Casimir bounds for Cu₁₃ as a 13-site fragment of the kagome lattice

All 13 sites are Cu²⁺ (s = 1/2). H = Σ J Sᵢ·Sⱼ over 17 bonds (model values, cm⁻¹):
J = 40 on 1–2, 1–4, 2–4, 3–6, 4–7, 4–8, 5–9, 6–7, 6–10, 7–8, 7–10, 8–9, 8–11, 9–11, 10–12, 11–13, 12–13
Bound E₀, the lowest of its 8192 energies, by splitting H into solvable pieces.

Bounds are rounded outwards (lower ones down, upper ones up). Gaps, the slack and its shares come from the printed numbers.

If H is a sum of pieces, E₀ is at least the sum of their lowest eigenvalues. S(A) sums the spins on the sites A, so S(A)² = Σ s(s+1) + 2Σ Sᵢ·Sⱼ. Two such spins of sizes a and b, coupled to c (written a ⊗ b → c), have S(A)·S(B) = [c(c+1) − a(a+1) − b(b+1)]/2. Images are under the 4 symmetries generated by (1 2) and (3 5)(6 9)(7 8)(10 11)(12 13).

Minimizing each bond, E₀ ≥ −17×40×(1/2)×(1/2 + 1) = −510. That would need S₄·S(1,2,7,8) = −4×0.75 = −3, below its minimum −1.5.

A star is a site with some of its neighbours. A linear program shares the couplings among stars:
  20 S₄·S(1,2,7,8) ≥ −20×(1/2)×(2 + 1) = −30
  40 S₆·S(3,7,10) ≥ −40×(1/2)×(3/2 + 1) = −50; likewise S₉·S(5,8,11)
  20 S₇·S(4,8,10) ≥ −20×(1/2)×(3/2 + 1) = −25; likewise S₈·S(4,7,11)
  20 S₁·S(2,4) ≥ −20×(1/2)×(1 + 1) = −20; likewise S₂·S(1,4)
  20 S₁₀·S(7,12) ≥ −20×(1/2)×(1 + 1) = −20; likewise S₁₁·S(8,13)
  20 S₁₂·S(10,13) ≥ −20×(1/2)×(1 + 1) = −20; likewise S₁₃·S(11,12)
Pairs in several pieces get their full J: 2×20 = 40 on 1–2, 1–4, 4–7, 7–8, 7–10, 10–12, 12–13 (and pairs equivalent by symmetry). So E₀ ≥ −30 − 2×50 − 2×25 − 2×20 − 2×20 − 2×20 = −300. No weights do better: ⟨Sᵢ·Sⱼ⟩ = −0.5 on 1–2, 1–4, 2–4; −0.75 on 3–6, 5–9, 7–10, 8–11, 12–13; −0.25 on 4–7, 4–8, 6–7, 6–10, 7–8, 8–9, 9–11, 10–12, 11–13 obeys all such inequalities at this energy. But it makes S(1,2,4)² = 2.25 + 2×(−3×0.5) = −0.75, below its minimum 0.75.

Adding triangles:
  20 S(1,2,4)² ≥ 20×(1/2)×(3/2) = 15
  20 S(4,7,8)² ≥ 20×(1/2)×(3/2) = 15
  20 S(6,7,10)² ≥ 20×(1/2)×(3/2) = 15; likewise S(8,9,11)²
  20 S₁₂·S(10,13) ≥ −20×(1/2)×(1 + 1) = −20; likewise S₁₃·S(11,12)
  40 S₃·S₆ ≥ −40×(1/2)×(1/2 + 1) = −30; likewise S₅·S₉
  20 S₁₀·S₁₂ ≥ −20×(1/2)×(1/2 + 1) = −15; likewise S₁₁·S₁₃
Pairs in several pieces get their full J: 2×20 = 40 on 10–12, 12–13 (and pairs equivalent by symmetry). Subtract the squares' s(s+1) terms, 240×0.75 = 180. So E₀ ≥ 15 + 15 + 2×15 − 2×20 − 2×30 − 2×15 − 180 = −250.

Any state's mean energy bounds E₀ from above. A collinear state with 4, 5, 6, 11, 12 down frustrates 1–2, 7–8, 7–10, 8–9 and gives −13×10 + 4×10 = −90. In a coupled state Sᵢ acts as gᵢS(A) (projection theorem), with g = 1 at first. Joining A to B adds the energy K times the product S(A)·S(B), where K = Σ J gᵢgⱼ over the bonds between them:
  Align S(8,13) to 1: g = 1/2.
  S₁ with S₂, 1/2 ⊗ 1/2 → 0: product (0 − 0.75 − 0.75)/2 = −0.75, K = 40, energy −30.
  S₅ with S₉, 1/2 ⊗ 1/2 → 0: product (0 − 0.75 − 0.75)/2 = −0.75, K = 40, energy −30.
  S(8,13) with S₁₁, 1 ⊗ 1/2 → 1/2: product (0.75 − 2 − 0.75)/2 = −1, K = 2×40×(1/2) = 40, energy −40; g scales by (2 − 1)/0.75 = 4/3 and −1/3.
  S(8,11,13) with S₁₀, 1/2 ⊗ 1/2 → 1: product (2 − 0.75 − 0.75)/2 = 0.25, K = 0, energy 0; g scales by 1/2 and 1/2.
  S(8,10,11,13) with S₁₂, 1 ⊗ 1/2 → 1/2: product (0.75 − 2 − 0.75)/2 = −1, K = 40×(1/2) + 40×(1/3) = 100/3, energy −100/3; g scales by (2 − 1)/0.75 = 4/3 and −1/3.
  S₄ with S(8,10,11,12,13), 1/2 ⊗ 1/2 → 1: product (2 − 0.75 − 0.75)/2 = 0.25, K = 40×(4/9) = 160/9, energy 40/9; g scales by 1/2 and 1/2.
  S₃ with S₆, 1/2 ⊗ 1/2 → 0: product (0 − 0.75 − 0.75)/2 = −0.75, K = 40, energy −30.
  S(4,8,10,11,12,13) with S₇, 1 ⊗ 1/2 → 1/2: product (0.75 − 2 − 0.75)/2 = −1, K = 40×(1/2) + 40×(2/9) + 40×(1/3) = 380/9, energy −380/9.
So E₀ ≤ −3×30 − 40 − 100/3 + 40/9 − 380/9 = −1810/9, with S = 1/2 carried by S(4,7,8,10,11,12,13).

method | certified E₀ | relative gap to −212.18
17 bonds | ≥ −510.00 | 140%
+ 53 stars | ≥ −300.00 | 41%
+ 4 triangles | ≥ −250.00 | 18%
+ mixtures of S(A)², S(B)², S(A)·S(B) on pairs, ≤ 6 connected sites, stars or bicliques (0.1 s) | ≥ −235.72 | 11%
SDP, ⟨O†O⟩ ≥ 0 for O linear in the spins (37 moments, <0.1 s) | ≥ −330.01 | 56%
SDP, O quadratic (857 moments, 0.7 s) | ≥ −217.79 | 2.6%
collinear | ≤ −90.00 | 58%
coupled | ≤ −201.11 | 5.2%
diagonalization (blocks ≤ 572, 0.1 s) | −212.19 to −212.18 | 0

Uncertified ⟨Sᵢ·Sⱼ⟩, averaged over images, in the ground state (coupled state in brackets): −0.750 (−0.750) on 1–2, 0.000 (0.000) on 1–4, −0.716 (−0.750) on 3–6, −0.132 (−0.194) on 4–7, −0.078 (0.000) on 6–7, −0.078 (0.000) on 6–10, −0.380 (−0.222) on 7–8, −0.415 (−0.417) on 7–10, −0.441 (−0.500) on 10–12, −0.455 (−0.333) on 12–13. The last split's slack, −212.18 + 250 = 37.82, divides among its pieces by how far their means in that state (from unrounded correlations) exceed their minima:
piece | mean | minimum | share with images
20 S(6,7,10)² | 22.15 | 15 | 38%
20 S₁₀·S₁₂ | −8.8 | −15 | 33%
20 S(4,7,8)² | 19.3 | 15 | 11%
20 S₁₂·S(10,13) | −17.9 | −20 | 11%
40 S₃·S₆ | −28.6 | −30 | 7%
20 S(1,2,4)² | 15 | 15 | 0%

Diagonalization finds S = 1/2 for the ground state. It puts other total spins, led by 3/2, above −195.34, so at least 16.84 cm⁻¹ higher.